Concavity in a coupling for hard-core bosons on a strip of four triangles

The bonds ⟨ij⟩ are 1–2, 1–3, 2–3, 2–4, 3–4, 3–5, 4–5, 4–6, 5–6. N bosons, at most one to a site, have H = Σ [V nᵢnⱼ − t(bᵢ†bⱼ + bⱼ†bᵢ)]. Bound the lowest eigenvalue E(V) over the whole range given, and at its midpoint the ground-state mean O of dH/dV, which is Σ nᵢnⱼ.
  (a) N = 4; t = 2; 1 ≤ V ≤ 5
  (b) N = 4; t = 2 on 1–3, 4–6, 1 on 2–4, 3–4, 3–5 and 3 elsewhere; 0 ≤ V ≤ 6
  (c) N = 4; t = 1; −2 ≤ V ≤ 0

Bounds are rounded outwards (lower ones down, upper ones up). Percentages come from the rounded numbers as printed.

(a) No off-diagonal element is positive, so by Perron–Frobenius some ground state is nonnegative and has every symmetry. Up to the site permutation (1 6)(2 5)(3 4), the amplitudes (with their weights) are ψ₁ on 111100 (2), ψ₂ on 111010 (2), ψ₃ on 111001 (2), ψ₄ on 110110 (2), ψ₅ on 110101 (2), ψ₆ on 110011 (1), ψ₇ on 101110 (2), ψ₈ on 101101 (1), ψ₉ on 011110 (1). The weight w counts the configurations that share an amplitude. H is symmetric for the squared norm Σ wψ², and ⟨H⟩ = Σ wψ(Hψ)/Σ wψ². On the amplitudes, H acts as
  (Hψ)₁ = 5Vψ₁ − 2ψ₂ − 2ψ₃ − 2ψ₄
  (Hψ)₂ = −2ψ₁ + 4Vψ₂ − 2ψ₃ − 2ψ₄ − 2ψ₇
  (Hψ)₃ = −2ψ₁ − 2ψ₂ + 3Vψ₃ − 2ψ₅ − 2ψ₆ − 2ψ₈
  (Hψ)₄ = −2ψ₁ − 2ψ₂ + 3Vψ₄ − 2ψ₅ − 2ψ₆ − 2ψ₇ − 2ψ₉
  (Hψ)₅ = −2ψ₃ − 2ψ₄ + 3Vψ₅ − 2ψ₆ − 2ψ₇ − 2ψ₈
  (Hψ)₆ = −4ψ₃ − 4ψ₄ − 4ψ₅ + 2Vψ₆
  (Hψ)₇ = −2ψ₂ − 2ψ₄ − 2ψ₅ + 4Vψ₇ − 2ψ₈ − 2ψ₉
  (Hψ)₈ = −4ψ₃ − 4ψ₅ − 4ψ₇ + 3Vψ₈
  (Hψ)₉ = −4ψ₄ − 4ψ₇ + 5Vψ₉

For any positive ψ, the lowest level is a weighted average of the entry-by-entry ratios Hψ/ψ, as the overlap of ψ with that nonnegative ground state shows. So the least ratio is a lower bound (Barta). Barta's bound at the two ends:
  at V = 1, ψ = (17, 23, 37, 39, 42, 54, 32, 45, 24) gives Hψ = (−113, −158, −251, −267, −288, −364, −218, −309, −164) and E ≥ −158/23 ≥ −6.87
  at V = 5, ψ = (6, 8, 22, 21, 25, 51, 11, 23, 7) gives Hψ = (48, 40, 104, 99, 119, 238, 52, 113, 47) and E ≥ 14/3 ≥ 4.66
A minimum of linear functions is concave, so in between E lies above the chord through these bounds: E ≥ −9.7525 + 2.8825V.

The trial state (2, 3, 7, 7, 8, 13, 5, 8, 3) gives
  E ≤ [−136 − 252 − 952 − 952 − 1280 − 1144 − 580 − 640 − 144 + (40 + 72 + 294 + 294 + 384 + 338 + 200 + 192 + 45)V]/(8 + 18 + 98 + 98 + 128 + 169 + 50 + 64 + 9) = (−6080 + 1859V)/642,
so −1.105 ≤ E(3) ≤ −0.78. The midpoint's ground state is a trial state at both ends, so E(midpoint ± s) ≤ E(midpoint) ± sO. Thus (4.66 + 0.78)/2 ≤ O ≤ (−0.78 + 6.87)/2, or 2.720 ≤ O ≤ 3.045. Numerically (uncertified) E(3) ≈ −0.796 and O ≈ 2.891, so the range is 11% of |O|.

(b) Now
  (Hψ)₁ = 5Vψ₁ − 3ψ₂ − 2ψ₃ − ψ₄
  (Hψ)₂ = −3ψ₁ + 4Vψ₂ − 3ψ₃ − ψ₄ − ψ₇
  (Hψ)₃ = −2ψ₁ − 3ψ₂ + 3Vψ₃ − ψ₅ − ψ₆ − ψ₈
  (Hψ)₄ = −ψ₁ − ψ₂ + 3Vψ₄ − 3ψ₅ − 2ψ₆ − 3ψ₇ − 2ψ₉
  (Hψ)₅ = −ψ₃ − 3ψ₄ + 3Vψ₅ − 3ψ₆ − 2ψ₇ − 3ψ₈
  (Hψ)₆ = −2ψ₃ − 4ψ₄ − 6ψ₅ + 2Vψ₆
  (Hψ)₇ = −ψ₂ − 3ψ₄ − 2ψ₅ + 4Vψ₇ − 3ψ₈ − 3ψ₉
  (Hψ)₈ = −2ψ₃ − 6ψ₅ − 6ψ₇ + 3Vψ₈
  (Hψ)₉ = −4ψ₄ − 6ψ₇ + 5Vψ₉

Barta's bound at the two ends:
  at V = 0, ψ = (10, 14, 17, 36, 40, 37, 39, 45, 34) gives Hψ = (−112, −156, −184, −403, −449, −418, −439, −508, −378) and E ≥ −418/37 ≥ −11.30
  at V = 6, ψ = (3, 5, 12, 23, 30, 54, 14, 25, 8) gives Hψ = (28, 38, 86, 150, 194, 352, 103, 162, 64) and E ≥ 97/15 ≥ 6.46
The chord gives E ≥ −11.3 + 2.96V.

The trial state (1, 2, 4, 8, 10, 13, 6, 10, 4) gives
  E ≤ [−44 − 116 − 328 − 1360 − 2180 − 1300 − 1056 − 1040 − 272 + (10 + 32 + 96 + 384 + 600 + 338 + 288 + 300 + 80)V]/(2 + 8 + 32 + 128 + 200 + 169 + 72 + 100 + 16) = (−7696 + 2128V)/727,
so −2.420 ≤ E(3) ≤ −1.8. The ends then give (6.46 + 1.8)/3 ≤ O ≤ (−1.8 + 11.3)/3, or 2.753 ≤ O ≤ 3.167. Numerically E(3) ≈ −1.818 and O ≈ 2.958, so the range is 14% of |O|.

(c) Now
  (Hψ)₁ = 5Vψ₁ − ψ₂ − ψ₃ − ψ₄
  (Hψ)₂ = −ψ₁ + 4Vψ₂ − ψ₃ − ψ₄ − ψ₇
  (Hψ)₃ = −ψ₁ − ψ₂ + 3Vψ₃ − ψ₅ − ψ₆ − ψ₈
  (Hψ)₄ = −ψ₁ − ψ₂ + 3Vψ₄ − ψ₅ − ψ₆ − ψ₇ − ψ₉
  (Hψ)₅ = −ψ₃ − ψ₄ + 3Vψ₅ − ψ₆ − ψ₇ − ψ₈
  (Hψ)₆ = −2ψ₃ − 2ψ₄ − 2ψ₅ + 2Vψ₆
  (Hψ)₇ = −ψ₂ − ψ₄ − ψ₅ + 4Vψ₇ − ψ₈ − ψ₉
  (Hψ)₈ = −2ψ₃ − 2ψ₅ − 2ψ₇ + 3Vψ₈
  (Hψ)₉ = −2ψ₄ − 2ψ₇ + 5Vψ₉

Barta's bound at the two ends:
  at V = −2, ψ = (33, 27, 19, 30, 20, 17, 36, 24, 56) gives Hψ = (−406, −334, −235, −369, −246, −206, −445, −294, −692) and E ≥ −334/27 ≥ −12.38
  at V = 0, ψ = (25, 32, 43, 49, 49, 56, 44, 54, 37) gives Hψ = (−124, −161, −216, −243, −246, −282, −221, −272, −186) and E ≥ −136/27 ≥ −5.04
The chord gives E ≥ −5.04 + 3.67V.

The trial state (9, 10, 9, 12, 10, 10, 13, 12, 14) gives
  E ≤ [−558 − 860 − 918 − 1584 − 1120 − 620 − 1508 − 768 − 700 + (810 + 800 + 486 + 864 + 600 + 200 + 1352 + 432 + 980)V]/(162 + 200 + 162 + 288 + 200 + 100 + 338 + 144 + 196) = (−8636 + 6524V)/1790,
so −8.710 ≤ E(−1) ≤ −8.46. The ends then give (−5.04 + 8.46) ≤ O ≤ (−8.46 + 12.38), or 3.420 ≤ O ≤ 3.920. Numerically E(−1) ≈ −8.472 and O ≈ 3.649, so the range is 14% of |O|.